Critical couplings of the finite-range well 1/r + 4r, from Birman–Schwinger traces

In the continuum in three dimensions, H = −∇² − g v(r) (ħ = 1, mass ½), with v(r) = 1/r + 4r for r < 1 and v = 0 beyond. Bound states with ℓ = 0 appear at couplings g₁ < g₂ < …. Bound the first two from the sums Tₙ = Σⱼ gⱼ⁻ⁿ, then repeat for ℓ = 1 and for ℓ = 2.

Bounds are rounded outwards (lower ones down, upper ones up). Percentages come from the printed numbers.

At zero energy the radial function is f, with f″ + 2f′/r = −g v f and f(0) = 1. It joins 1/r at r = 1 when the Jost function D(g) = f(1) + f′(1) vanishes. In f = Σ(−g)ⁿfₙ, with f₀ = 1, the step from v fₙ to fₙ₊₁ turns r^p into r^(p+2)/((p + 2)(p + 3)). With D = Σ(−g)ⁿdₙ, so that dₙ₊₁ = ∫₀¹ r v fₙ dr:

v f₀ = 1/r + 4r
f₁ = r/2 + r³/3
d₁ = 1 + 4/3 = 7/3 ≈ 2.333333
v f₁ = 1/2 + 7r²/3 + 4r⁴/3
f₂ = r²/12 + 7r⁴/60 + 2r⁶/63
d₂ = 1/4 + 7/12 + 2/9 = 19/18 ≈ 1.055556
v f₂ = r/12 + 9r³/20 + 157r⁵/315 + 8r⁷/63
f₃ = r³/144 + 3r⁵/200 + 157r⁷/17640 + 4r⁹/2835
d₃ = 1/36 + 9/100 + 157/2205 + 8/567 = 40303/198450 ≈ 0.2030889
v f₃ = r²/144 + 77r⁴/1800 + 6077r⁶/88200 + 1469r⁸/39690 + 16r¹⁰/2835
f₄ = r⁴/2880 + 11r⁶/10800 + 6077r⁸/6350400 + 1469r¹⁰/4365900 + 4r¹²/110565
d₄ = 1/576 + 77/10800 + 6077/705600 + 1469/396900 + 4/8505 = 29461/1360800 ≈ 0.02164976
d₅ ≈ 0.001466891

Decimals are shown rounded, and later steps use unrounded values. D is the determinant Π(1 − g/gⱼ) of a positive kernel, so T₁ = d₁, T₂ = d₁T₁ − 2d₂, and so on by Newton's identities:

T₂ = 49/9 − 19/9 = 10/3 ≈ 3.3333333
T₃ = 70/9 − 133/54 + 40303/66150 = 7257/1225 ≈ 5.9240816
T₄ = 2419/175 − 95/27 + 40303/85050 − 29461/340200 = 404143/37800 ≈ 10.691614
T₅ ≈ 19.327683

Positivity means Tₙ^(−1/n) < g₁ < Tₙ₋₁/Tₙ. By Bonferroni's inequalities, the first zero of D cut off at order n is a lower bound for odd n and an upper one for even n. A validated node count gives 0.55305301 < g₁ < 0.55305302, and brackets give each printed bound's relative error, from the middle of that interval.

n | Tₙ^(−1/n) | Tₙ₋₁/Tₙ | zero at order n
1 | 0.428 (23%) | none | 0.428 (23%)
2 | 0.5477 (0.97%) | 0.700 (27%) | 0.582 (5.2%)
3 | 0.55266 (0.071%) | 0.5627 (1.7%) | 0.5516 (0.26%)
4 | 0.553017 (0.0065%) | 0.5541 (0.19%) | 0.553109 (0.010%)
5 | 0.5530495 (0.00064%) | 0.55318 (0.023%) | 0.5530515 (0.00027%)

Four traces also define a 2×2 Ritz problem, (T₁ − gT₂)(T₃ − gT₄) = (T₂ − gT₃)², or g² − 9.559657g + 4.985108 = 0. Its roots G₁ ≈ 0.553524 and G₂ ≈ 9.0061 give g₁ ≤ 0.55353, 2.2 times closer than T₃/T₄, and g₂ ≤ 9.01. Taking G₂⁻⁴ ≈ 0.000152 out of T₄ raises that trace's bound from 0.5530178 to g₁ ≥ 0.5530198, which removes 5.7% of its error. Taking G₁⁻² ≈ 3.2638 out of T₂ gives g₂ ≥ 3.79, which is 14% below the node count's g₂ ≈ 4.4114.

For ℓ = 1, the divisor is (p + 2)(p + 5) and D = f(1) + f′(1)/3:
v f₀ = 1/r + 4r
f₁ = r/4 + 2r³/9
d₁ = 1/3 + 4/9 = 7/9 ≈ 0.7777778
v f₁ = 1/4 + 11r²/9 + 8r⁴/9
f₂ = r²/40 + 11r⁴/252 + 4r⁶/243
d₂ = 1/24 + 11/108 + 4/81 = 125/648 ≈ 0.1929012
v f₂ = r/40 + 181r³/1260 + 325r⁵/1701 + 16r⁷/243
f₃ = r³/720 + 181r⁵/50400 + 65r⁷/23814 + 4r⁹/6561
d₃ = 1/360 + 181/18900 + 325/35721 + 16/6561 = 1536167/64297800 ≈ 0.02389144
d₄ = 168943/94478400
T₂ = 49/81 − 125/324 = 71/324 ≈ 0.2191358
T₃ = 497/2916 − 875/5832 + 1536167/21432600 = 493373/5358150 ≈ 0.09207898
T₄ = 493373/6889050 − 8875/209952 + 1536167/82668600 − 168943/23619600 = 898883/22044960 ≈ 0.04077499
Then g² − 25.25849g + 51.66500 = 0, so 2.2254 ≤ g₁ ≤ 2.245 and, from T₂, 6.94 ≤ g₂ ≤ 23.1.

For ℓ = 2, the divisor is (p + 2)(p + 7) and D = f(1) + f′(1)/5:
v f₀ = 1/r + 4r
f₁ = r/6 + r³/6
d₁ = 1/5 + 4/15 = 7/15 ≈ 0.4666667
v f₁ = 1/6 + 5r²/6 + 2r⁴/3
f₂ = r²/84 + 5r⁴/216 + r⁶/99
d₂ = 1/60 + 1/24 + 1/45 = 29/360 ≈ 0.08055556
v f₂ = r/84 + 107r³/1512 + 61r⁵/594 + 4r⁷/99
f₃ = r³/2016 + 107r⁵/75600 + 61r⁷/49896 + 2r⁹/6237
d₃ = 1/1260 + 107/37800 + 61/20790 + 4/4455 = 9301/1247400 ≈ 0.007456309
d₄ = 11861/27216000
T₂ = 49/225 − 29/180 = 17/300 ≈ 0.05666667
T₃ = 119/4500 − 203/5400 + 9301/415800 = 108/9625 ≈ 0.01122078
T₄ = 36/6875 − 493/108000 + 9301/2673000 − 11861/6804000 = 75091/31185000 ≈ 0.002407920
Then g² − 46.27286g + 192.0956 = 0, so 4.514 ≤ g₁ ≤ 4.611 and, from T₂, 10.1 ≤ g₂ ≤ 41.7.

In these two cases node counts give g₁ ≈ 2.2277 and 4.5283, and g₂ ≈ 8.9008 and 13.847, so g₂/g₁ goes from 7.98 to 4.00 and 3.06. Bargmann's 1/T₁ now falls short of g₁ by 42% and 53%, and T₂^(−1/2) by 4.1% and 7.2%. These intervals don't order the second ℓ = 0 level and the first ℓ = 2 level, which the node count puts at g ≈ 4.4114 and 4.5283.